A moment hierarchy for spins 1/2 on a tube of 5 stacked hexagons

All 30 sites have spin s = 1/2. H = Σ J Sᵢ·Sⱼ over 54 bonds:
J = 3 on 1–7, 2–8, 3–9, 4–10, 5–11, 6–12, 7–13, 8–14, 9–15, 10–16, 11–17, 12–18, 13–19, 14–20, 15–21, 16–22, 17–23, 18–24, 19–25, 20–26, 21–27, 22–28, 23–29, 24–30
J = 1 on the path 1–2–…–6, the path 7–8–…–12, the path 13–14–…–18, the path 19–20–…–24, the path 25–26–…–30, 1–6, 7–12, 13–18, 19–24, 25–30
It has 1.1×10⁹ states and 24 site symmetries. Enclose its ground-state energy E₀.

Bounds are rounded outwards (lower ones down, upper ones up). Gaps and percentages come from the printed bounds.

Luttinger–Tisza. As a matrix, J + diag(μ) ⪰ 0 for μ = 5 on {1…6,25…30} and 8 on {7…24}. Then H + ½Σ μSᵢ² is a sum of squares, and E₀ ≥ −½Σ μ s(s+1) = −½(12×5×0.75 + 18×8×0.75) ≥ −76.500. With s² instead, unentangled states have ⟨H⟩ ≥ −25.500.

Or split H into solvable pieces and their symmetry images, and add up the minima. S(A) sums the spins on the sites A:
  0.5 S₇·S(1,8,12,13) ≥ −0.5×(1/2)×(2 + 1) = −0.75 [12 images]
  0.5 S₁₃·S(7,14,18,19) ≥ −0.5×(1/2)×(2 + 1) = −0.75 [6 images]
  0.5 S₁·S(2,6,7) ≥ −0.5×(1/2)×(3/2 + 1) = −0.625 [12 images]
  2 S₇·S(1,13) ≥ −2×(1/2)×(1 + 1) = −2 [12 images]
Pairs in several pieces get their full J: 2×0.5 = 1 on 1–2, 7–8, 13–14; 2 + 2×0.5 = 3 on 1–7, 7–13 (and pairs equivalent by symmetry). So E₀ ≥ −12×0.75 − 6×0.75 − 12×0.625 − 12×2 = −45. Luttinger–Tisza's optimum would make 2 S₇·S(1,13) ≈ −3.0, below its minimum.

Singlets on 1–2, 3–4, 5–6, 7–13, 8–14, 9–15, 10–16, 11–17, 12–18, 19–25, 20–26, 21–27, 22–28, 23–29, 24–30 give E₀ ≤ −3×0.75 − 12×2.25 = −29.25.

Matrix-product states of spin 0 keeping 10, 30, 100 and 300 multiplets (22 s) certify E₀ ≤ −38.916, −39.256, −39.315 and −39.318. From below, minimize ⟨H⟩ over moments that obey ⟨O†O⟩ ≥ 0 for O in a growing span of operators, and two commutator conditions that any ground state meets. Quadratics are Sᵢ·Sⱼ, Sᵢ×Sⱼ and the symmetric traceless tensors SᵢᵃSⱼᵇ. Gaps are relative to the best trial energy, −39.318:
  the identity and the 30 spins, which is Luttinger–Tisza with the best μ (33 moments, <0.1 s): E₀ ≥ −76.500, gap 95%
  + quadratics on the 54 bonds (255 moments, 0.1 s): E₀ ≥ −40.917, gap 4.1%
  + quadratics on 150 pairs within distance 2 (1290 moments, 2 s): E₀ ≥ −40.533, gap 3.1%
  + ⟨[H, Sᵢ·Sⱼ×Sₖ]⟩ = 0 on connected sites (1290 moments, 2 s): E₀ ≥ −40.461, gap 2.9%
  + ⟨[O†, [H, O]]⟩ ≥ 0 on bonds (1290 moments, 3 s): E₀ ≥ −40.246, gap 2.4%
So −1.3416 ≤ E₀/30 ≤ −1.3106. Entanglement gains at least −25.5 + 39.318 = 13.818, and the enclosure's width, 0.928, is 6.7% of that.

The quadratics gain 35.967 in reaching −40.533. That bound falls to −40.554 (under 1% of the gain lost) without Sᵢ·Sⱼ, falls to −41.562 (3% of the gain lost) without Sᵢ×Sⱼ and falls to −40.543 (under 1% of the gain lost) without the tensors.

Uncertified mean ⟨Sᵢ·Sⱼ⟩ in the last relaxation (trial state in brackets), for 120 of the 435 pairs:
  distance 1: −0.277 (−0.247) on 12 pairs like 1–2, −0.536 (−0.535) on 12 pairs like 1–7, −0.179 (−0.167) on 12 pairs like 7–8, −0.385 (−0.379) on 12 pairs like 7–13, −0.270 (−0.235) on 6 pairs like 13–14
  distance 2: 0.153 (0.119) on 12 pairs like 1–3, 0.176 (0.164) on 24 pairs like 1–8
  distance 3: −0.147 (−0.110) on 6 pairs like 1–4
  distance 4: 0.126 (0.089) on 12 pairs like 1–10
  distance 5: −0.156 (−0.113) on 12 pairs like 1–16
The pieces' gap of 14% arises as the trial state's unrounded correlations give 0.5 S₇·S(1,8,12,13) ≈ −0.62 against −0.75, 0.5 S₁₃·S(7,14,18,19) ≈ −0.61 against −0.75, 0.5 S₁·S(2,6,7) ≈ −0.52 against −0.625 and 2 S₇·S(1,13) ≈ −1.83 against −2.

With ⟨H⟩ at most the trial energy, quadratics and commutators certify that in any ground state ⟨Sᵢ·Sⱼ⟩, averaged over the 12 pairs like 7–8, is in [−0.235, −0.103], out of [−0.75, 0.25]. Likewise S(S+1) ≤ 7.7, so the total spin is at most 2. As no loop is frustrated, Lieb–Mattis does better, and gives exactly 0.